Two-sided bounds on the π ionization energies of phthalazine

Phthalazine, C₈H₆N₂, has the SMILES c1ccc2cnncc2c1, whose order numbers its heavy atoms. It is held planar, with these (y, z) in Å and their images under y → −y: C1 (−0.71, 2.02), C3 (1.41, 0.83), C4 (0.71, −0.40), C5 (1.33, −1.68), N6 (0.68, −2.82). Hydrogens lie on the outer bisectors, with C–H = 1.09 Å. Ĥ is the Coulomb Hamiltonian of 8 of its 10 valence π electrons (60 electrons in all are frozen) in 8 orbitals: π₂² π₃² π₄² π₅² of Hartree–Fock (RHF) in 6-31G, and the lowest 4 of the 5 virtual π combinations closest to the STO-3G space. Its rounded integrals define a finite-basis problem, not the continuum one. Energies are in eV, with totals counted from E(RHF) = −415.124 Eh. The Fock levels are π₂ −13.78 (16% each on C1 and C2), π₃ −11.61 (20% each on C5 and C8), π₄ −10.02 (21% each on C4 and C9), π₅ −9.08 (22% each on C10 and C3), π₆ 3.60 (19% each on C5 and C8), π₇ 4.21 (20% each on C4 and C9), π₈ 7.05 (17% each on C10 and C3) and π₉ 8.77 (19% each on C1 and C2). Percentages are uncertified weights of orbitals on atoms and, below, of vectors in excitations i → a of the RHF determinant (only the largest are listed).

ψ is the lowest of 900 ¹A₁ states (in C₂v). Bound the vertical ionization energies I₁ ≤ I₂ ≤ …, counted within each symmetry, to ²A₂ and ²B₁ states of C₈H₆N₂⁺ in the same orbitals, with trial spaces of up to n + 1 holes and n particles (1h, 2h1p, …) and sharp floors under higher levels. Bounds are rounded outwards. Widths are taken from the printed bounds; other table entries, intermediate steps and diagnostics use unrounded values.

As exceptions, the intervals for I + ε and comparisons between bounds come from the printed numbers. In the tables, the Ritz value θ₁ is an upper bound, and so is rounded up.

A converged Temple bound fixes ψ's energy at −2.1990. Counted from there, Ritz values θ_j are upper bounds on I_j. Let W be the Gram matrix of their residuals, with W₁₁ = σ₁². Let β_m be level m + 1, rounded down after an untimed diagonalization and proved by a Cholesky factorization, so that I_(m+1) ≥ β_m. If θ_m < β_m, the eigenvalues of the m×m matrix θ_j δ_jk − W_jk/√((β_m − θ_j)(β_m − θ_k)) are lower bounds on I₁ to I_m (Lehmann; Temple for m = 1).

²A₂ has 1176 states, beginning with 89% π₅ hole, 84% π₃ hole, 36% π₄ π₅ → π₆ and 32% π₄ π₅ → π₆, and β₁ = 11.46, β₂ = 15.51 and β₃ = 16.27. The bare π₅ hole has θ = 9.080 + 2.199, and 23% of its variance is from 2h1p terms; its largest part is 8.3% π₃ π₄ π₅ → π₇ π₈. At 3h2p, θ₁ = 9.328, θ₂ = 11.624, W₁₁ = 4.588, W₂₂ = 5.221 and |W₁₂| = 0.4748. Temple gives I₁ ≥ 9.328 − 4.588/(11.46 − 9.328) ≈ 7.17. For m = 2 the diagonal is 9.328 − 4.588/6.182 = 8.59 and 11.624 − 5.221/3.886 = 10.28, and the coupling 0.4748/√(6.182×3.886) = 0.0969, so I₁ ≥ 8.58 and I₂ ≥ 10.28.
space | size | ms | θ₁ | σ₁ | I₁ ≥ (m = 1) | I₁ ≥ (m = 2) | I₁ ≥ (m = 3) | I₂ without β₁
1h | 2 | 4 | 11.28 | 6.45 | −219 | −10.87 | – | [1.52, 13.82]
2h1p | 34 | 4 | 10.60 | 5.51 | −24.66 | 0.33 | – | [4.42, 13.04]
3h2p | 206 | 6 | 9.33 | 2.14 | 7.17 | 8.58 | −500 | [10.28, 11.63]
4h3p | 588 | 42 | 9.26 | 1.43 | 8.31 | 8.92 | 8.95 | [10.98, 11.54]
5h4p | 970 | 110 | 9.203 | 0.327 | 9.155 | 9.185 | 9.187 | [11.436, 11.464]
6h5p | 1142 | 170 | 9.2010 | 0.163 | 9.1892 | 9.1967 | 9.1972 | [11.4528, 11.4617]
At 2h1p, m = 2 is 3.4 times as tight as Temple. At 3h2p, m = 3 is 240 times looser than Temple.

²B₁ has 1176 states, beginning with 88% π₄ hole, 74% π₂ hole, 64% π₅² → π₆ and 39% π₅² → π₈, and β₁ = 12.88, β₂ = 14.40 and β₃ = 16.69. The bare π₄ hole has θ = 10.017 + 2.199, and 20% of its variance is from 2h1p terms; its largest part is 10% π₃ π₄ π₅ → π₆ π₈. At 3h2p, Temple gives I₁ ≥ 10.183 − 2.196²/(12.88 − 10.183) ≈ 8.39.
space | size | ms | θ₁ | σ₁ | I₁ ≥ (m = 1) | I₁ ≥ (m = 2) | I₁ ≥ (m = 3) | I₂ without β₁
1h | 2 | 3 | 12.22 | 6.44 | −50.24 | – | – | ≤ 15.99
2h1p | 34 | 2 | 11.58 | 5.68 | −13.14 | – | −34.71 | [−0.43, 14.50]
3h2p | 206 | 4 | 10.19 | 2.20 | 8.39 | 7.50 | 0.39 | [9.43, 13.12]
4h3p | 588 | 23 | 10.11 | 1.55 | 9.23 | 9.54 | 9.73 | [12.24, 12.96]
5h4p | 970 | 100 | 10.048 | 0.342 | 10.006 | 10.020 | 10.029 | [12.841, 12.886]
6h5p | 1142 | 170 | 10.0461 | 0.186 | 10.0339 | 10.0381 | 10.0408 | [12.870, 12.883]
At 4h3p, m = 3 is 2.3 times as tight as Temple. At 3h2p, m = 3 is 5.4 times looser than Temple.

The best bounds, including those from β, compare with Koopmans' theorem (ε is the Fock level, as rounded) as follows, for the distinct tabulated levels enclosed to within 2 eV:
state | largest part | I | width/I | Koopmans' −ε | I + ε
1 ²A₂ | 89% π₅ hole | [9.1972, 9.2010] | 0.041% | 9.08 | [0.1172, 0.1210]
1 ²B₁ | 88% π₄ hole | [10.0408, 10.0461] | 0.053% | 10.02 | [0.0208, 0.0261]
2 ²A₂ | 84% π₃ hole | [11.46, 11.4617] | 0.015% | 11.61 | [−0.1500, −0.1483]
2 ²B₁ | 74% π₂ hole | [12.88, 12.883] | 0.023% | 13.78 | [−0.900, −0.897]